Six-state clock model on the stuffed kagome lattice, with J₁, J₁′ and J₂

The infinite stuffed kagome lattice consists of the integer points (x, y), of type A where x and y are both even and B elsewhere, with metric R² = x² + xy + y². Each site has an angle φ that is a multiple of 60°, and H = Σ 2J cos(φᵢ − φⱼ), counting each pair once, with couplings labelled by symmetry class.

class | R² | example | pairs per site
1 | 1 | (0,0) to (1,0), A–B | 3/2
1′ | 1 | (1,0) to (0,1), B–B | 3/2
2 | 3 | (0,0) to (1,1), A–B | 3/2

Bound the ground-state energy per site, E₀, for (J₁, J₁′, J₂) = (−3, 3, −1), (1, 1, 1), (3, 2, −2) and (−3, 2, 1).

With spatial averages C = ⟨2cos(φᵢ − φⱼ)⟩, the energy per site is E = (3/2)J₁C₁ + (3/2)J₁′C₁′ + (3/2)J₂C₂. An inequality that holds in every state of a small cluster can be averaged over all the cluster's symmetry images. That makes it a linear constraint on these moments in any configuration, periodic or not. Below, a, b, c, … are the values on a cluster's sites, in order, and brackets give the classes of their pairs. Each step adds a constraint that the last optimum violates, and minimizes E again. The steps were picked from a wider search, with the final certificate known.

For (−3, 3, −1), E = −(9/2)C₁ + (9/2)C₁′ − (3/2)C₂. Term by term, E ≥ −21 at the moments (C₁, C₁′, C₂) = (2, −2, 2).
On the equilateral triangle a (0,0), b (1,0), c (0,1) [ab, ac in class 1; bc in 1′], with [ab] for 2cos(a − b), −3[ab] − 3[ac] + 2[bc] ≥ −8 in all 6³ states, so L₁ = 4 − 3C₁ + C₁′ ≥ 0. It was −4 at the last optimum; now linear programming gives E ≥ −15 at (2/3, −2, 2).
On the equilateral triangle a (1,0), b (0,1), c (1,1) [all pairs in class 1′], [ab] + [ac] + [bc] ≥ −3 in all 6³ states, so L₂ = 1 + C₁′ ≥ 0. It was −1; now E ≥ −12 at (1, −1, 2).
On (0,0), (1,0), (1,1) [ab in 1; bc in 1′; ac in 2], −[ab] − 2[ac] + [bc] ≥ −4 in all 6³ states, so L₃ = 4 − C₁ + C₁′ − 2C₂ ≥ 0. It was −2; now E ≥ −21/2 at (1, −1, 1).
On the rhombus a (0,0), b (1,0), c (0,1), d (1,1) [ab, ac in 1; bc, bd, cd in 1′; ad in 2], −2[ab] − 2[ac] − [ad] + 2[bc] + [bd] + [cd] ≥ −6 in all 6⁴ states, so L₄ = 6 − 4C₁ + 4C₁′ − C₂ ≥ 0. It was −3; now E ≥ −51/7 at (10/7, 2/7, 10/7).
On the sites of L₄, −3[ab] − 3[ac] − 3[ad] + 2[bc] + 2[bd] + 2[cd] ≥ −10 in all 6⁴ states, so L₅ = 10 − 6C₁ + 6C₁′ − 3C₂ ≥ 0. It was −8/7; now E ≥ −7 at (4/3, 0, 2/3).
The certificate is E + 7 = (3/4)L₄ + (1/4)L₅, in which no term is negative. From above, a search of periodic cells suggests φ = 180° at (1,1); φ = 0° at (1,0); otherwise φ = 300°, with periods (2,0), (0,2) (4-site cell). Per cell 2cos(φᵢ − φⱼ) sums to 4 over 6, −4 over 6 and 4 over 6 pairs, and the moments are (2/3, −2/3, 2/3), so E₀ = −7.
Relative to the ordering energy (a uniformly random configuration’s energy minus this one’s), 7, the gap went 200%, 114%, 71%, 50%, 4.1%, 0, and dropping one constraint reopens it to 14% (L₄) or 4.1% (L₅).

For (1, 1, 1), E = (3/2)C₁ + (3/2)C₁′ + (3/2)C₂. With L₁ to L₅, E ≥ −15/2 at (−2, −1, −2).
On the sites of L₃, [ab] + 2[ac] + [bc] ≥ −4 in all 6³ states, so L₆ = 4 + C₁ + C₁′ + 2C₂ ≥ 0. It was −3; now E ≥ −21/4 at (−2, −1, −1/2).
On the sites of L₁, 3[ab] + 3[ac] + 2[bc] ≥ −8 in all 6³ states, so L₇ = 4 + 3C₁ + C₁′ ≥ 0. It was −3; now E ≥ −9/2 at (−1, −1, −1).
On the sites of L₄, 4[ab] + 4[ac] + 6[ad] + 2[bc] + 3[bd] + 3[cd] ≥ −16 in all 6⁴ states, so L₈ = 8 + 4C₁ + 4C₁′ + 3C₂ ≥ 0. It was −3; now E ≥ −18/5 at (−8/5, 4/5, −8/5).
On a (0,0), b (1,0), c (2,0), d (0,1), e (1,1), add these lines, whose means follow the arrows:
  4([ad] + [ce]) + 3([ab] + [bc]) → 14C₁
  6[de] + 3([bd] + [be]) → 12C₁′
  8([ae] + [cd]) → 16C₂
Over 6⁵ states the least sum is −36, so L₉ = 18 + 7C₁ + 6C₁′ + 8C₂ ≥ 0. It was −6/5, but (−2/5, −2/5, −8/5) still reaches −18/5.
On a (0,0), b (1,0), c (2,0), d (0,1), e (1,1), f (0,2), add:
  3([ab] + [ad] + [bc] + [ce] + [df] + [ef]) → 18C₁
  7([bd] + [be] + [de]) → 21C₁′
  5([ae] + [bf] + [cd]) → 15C₂
Over 6⁶ states the least sum is −37, so L₁₀ = 37 + 18C₁ + 21C₁′ + 15C₂ ≥ 0. It was −13/5; now E ≥ −7/2 at (−4/3, 1/3, −4/3).
The certificate is E + 7/2 = (3/26)L₉ + (1/26)L₁₀. Take φ = 300° at (0,0); φ = 180° at (1,0); φ = 120° at (1,1); otherwise φ = 60°, with periods (2,0), (0,2) (4-site cell). Per cell 2cos(φᵢ − φⱼ) sums to −8 over 6, 2 over 6 and −8 over 6 pairs, which matches the optimum, so E₀ = −7/2.
Relative to the ordering energy, 7/2, the gap went 114%, 50%, 29%, 2.9%, 2.9%, 0, and dropping one constraint reopens it to 2.9% (L₉) or 2.9% (L₁₀). For general couplings the multipliers are (6J₁ − 3J₁′ − 3J₂)/2 on L₈, (12J₂ − 3J₁ − 6J₁′)/26 on L₉ and (11J₁′ + 4J₂ − 14J₁)/26 on L₁₀. Varying J₁′ alone, the proof holds for 10/11 ≤ J₁′ ≤ 1.

For (3, 2, −2), E = (9/2)C₁ + 3C₁′ − 3C₂. With L₁ to L₁₀, E ≥ −27/2 at (−1, −1, 2).
The certificate is E + 27/2 = (3/2)L₂ + (3/2)L₇ + 3(2 − C₂). Take φ = 240° where x − y ≡ 0 mod 3; φ = 120° for 2; otherwise φ = 0° (12-site √3×√3 cell). Per cell 2cos(φᵢ − φⱼ) sums to −18 over 18, −18 over 18 and 36 over 18 pairs, which matches the optimum, so E₀ = −27/2.
Relative to the ordering energy, 27/2, dropping one constraint reopens the gap to 33% (L₇). Dropping just L₂ costs nothing. As C₁ = −1 − (1/3)L₂ + (1/3)L₇, any configuration within ε of E₀ has −1 − (2/9)ε ≤ C₁ ≤ −1 + (2/9)ε.

For (−3, 2, 1), E = −(9/2)C₁ + 3C₁′ + (3/2)C₂. With L₁ to L₁₀, E ≥ −21/2 at (1, −1, −2).
The certificate is E + 21/2 = (3/2)L₁ + (3/2)L₂ + (3/2)(2 + C₂). Take φ = 240° at (0,0); φ = 120° at (2,0); φ = 0° at (0,2); φ = 300° at (0,1), (3,1), (1,2); φ = 180° at (1,0), (2,1), (1,3); otherwise φ = 60°, with periods (2,2), (−2,4) (12-site √3×√3 cell). Per cell 2cos(φᵢ − φⱼ) sums to 18 over 18, −18 over 18 and −36 over 18 pairs, which matches the optimum, so E₀ = −21/2.
Relative to the ordering energy, 21/2, dropping one constraint reopens the gap to 14% (L₁). Dropping just L₂ costs nothing. The simpler choice of φ = 180° at (1,1); φ = 0° at (1,0); otherwise φ = 300°, with periods (2,0), (0,2) (4-site cell) has moments (2/3, −2/3, 2/3), so the certificate's nonzero terms are L₁ = 4/3, L₂ = 1/3 and 2 + C₂ = 8/3, and it lies (3/2)·(4/3) + (3/2)·(1/3) + (3/2)·(8/3) = 13/2 above the lower bound.

The searches whose results were kept took 0.2 s.